Bosons with frustrated hopping on the Union Jack lattice at filling 1/4

Each site of the infinite Union Jack lattice (a square lattice of A sites, with a B site in every square joined to its corners) holds any number of bosons, n = b†b. An A site (1/2 of all) has 4 square bonds and 4 diagonal bonds, and a B site has 4 diagonal bonds.
H = Σ_square K_ij + Σ_diagonal K_ij + Σ u_i, with K_ij = b_i†b_j + h.c. and u = 30n(n − 1).
Bound e, the lowest energy per site at mean density ⟨n⟩ = 1/4.

Bounds and percentage ranges are rounded outwards (lower ends down, upper ends up). Gaps and other percentages come from the printed numbers.

Anderson's bound writes H as a sum of overlapping cluster Hamiltonians h, each at least its lowest level. A chemical potential handles the density: replacing u by v = u + 5.66n shifts e by 1.415. Each h conserves N = Σ n, so small N can be diagonalized (levels at or near the minimum are rounded down, to certified floors). For the tail of large N, h is bounded by a sum of one-site floors, since ±K_ij ≤ n_i + n_j.
A square bond has h = K₁₂ + (1/8)(v₁ + v₂). On |0, 2⟩, |1, 1⟩, |2, 0⟩ it is [8.915, √2, 0; √2, 1.415, √2; 0, √2, 8.915]. For N = 0…2 the lowest levels are 0, −0.2926, 0.915. For whole n the floor is 3.75n² − 4.0425n ≥ 8n − 9.085 on each end, so h ≥ 8N − 18.17, which is at least 5.83 from N = 3 on.
A diagonal bond, from A to B, has h = K₁₂ + (1/8)v₁ + ¼v₂. On |0, 2⟩, |1, 1⟩, |2, 0⟩ it is [17.83, √2, 0; √2, 2.1225, √2; 0, √2, 8.915]. For N = 0…2 the lowest levels are 0, 0.0005, 1.72. For whole n the floor is 3.75n² − 4.0425n ≥ 0.6n − 0.8925 on A and 7.5n² − 7.085n ≥ 0.6n − 0.185 on B, so h ≥ 0.6N − 1.0775, which is at least 0.1225 from N = 2 on.
So e ≥ −1.415 − 0.2926 + 2 × 0 ≥ −1.708.

Trial states bound e from above. The best Gutzwiller product of one-site states that was found has probabilities P(0), P(1), … ≈ 0.654, 0.345, 0.001, <0.001, … with |⟨b⟩| = 0.50 on A, and 0.846, 0.154, <0.001, … with |⟨b⟩| = 0.36 on B; its phases are optimized over a 4-site cell. From its unrounded amplitudes, on-site energy 0.021 and hopping −0.6256 give e ≤ −0.604. Products of clusters of 2 sites, holding 1/4 of the diagonal bonds, give −0.608. Those of 3 sites, holding 1/6 of the square bonds and 1/3 of the diagonal bonds, give −0.613. Those of 4 sites, holding 1/4 of the square bonds and 1/2 of the diagonal bonds, give −0.617.

In the table, a cluster's bonds first have equal weights within a class, each with its share of its ends. Then each u, n and bond gets its own weight. The chemical potential is optimized for every entry. Sectors up to the listed N are certified one by one. Gaps from the reweighted bounds to −0.617 are relative to T = 0.638, the size of the hopping energy in the cluster product.
clusters | sites | N ≤ | states in the largest sector | e ≥ (equal) | e ≥ (reweighted) | gap | seconds
bonds | 2, 2 | 24 | 25 | −1.708 | −1.619 | 157% | 0.3
pairs of adjacent bonds of one class | 3, 3, 3 | 5 | 21 | −1.613 | −1.610 | 156% | 0.1
triangles | 3 | 5 | 21 | −1.001 | −1.001 | 60% | 0.04
two triangles on one bond | 4, 4 | 6 | 84 | −0.970 | −0.814 | 31% | 0.4

Once averaged over the lattice's symmetries, a state has the same ⟨n⟩, ⟨u⟩ and ⟨K⟩ throughout each class, and reweighting exploits that. The optimum of the equally weighted two triangles on one bond has these uncertified averages (leaving out a cluster whose bonds' best weights are nearly 0, where any missing share lies):
part | averages | its best share of the class's u or K
α: 2 A sites of degree 2 | ⟨n⟩ = 0.38, ⟨u⟩ = 0.035 | 0.74
β: 1 A site of degree 3 | ⟨n⟩ = 0.36, ⟨u⟩ = 0.011 | 0.25
γ: 1 B site of degree 3 | ⟨n⟩ = 0.08, ⟨u⟩ = 0.0001 | 1.00
2 square bonds α–β | ⟨K⟩ = −0.68 | 1.00
2 diagonal bonds α–γ | ⟨K⟩ = −0.31 | 0.50
1 diagonal bond β–γ | ⟨K⟩ = 0.27 | 0.50
After reweighting, ⟨u⟩ = 0.022 on A sites, ⟨u⟩ = 0.002 on B sites, ⟨K⟩ = −0.72 on square bonds and ⟨K⟩ = −0.05 on diagonal bonds. Leaving the weights of n, of u or of the bonds unoptimized gives −0.859, −0.826 or −0.933. With all weights free, also making equivalent sites agree on every P(n) up to n = 4 adds nothing visible. Thus −0.814 ≤ e ≤ −0.617, and the Gutzwiller bound is too high by 2.0% to 33% of T.

With the hopping scaled by s, using reweighted two triangles on one bond:
s | e ≥ | Gutzwiller e ≤ | its largest |⟨b⟩|
1/4 | −0.202 | −0.147 | 0.48
1/2 | −0.404 | −0.296 | 0.48
3/4 | −0.608 | −0.449 | 0.49
5/4 | −1.021 | −0.762 | 0.50
3/2 | −1.230 | −0.922 | 0.51
2 | −1.652 | −1.250 | 0.52
As e is concave in s, the true hopping energy at s = 1 is at least (−1.652 + 0.617)/1 = −1.035 and at most (−0.617 + 0.202)/0.75 < −0.553.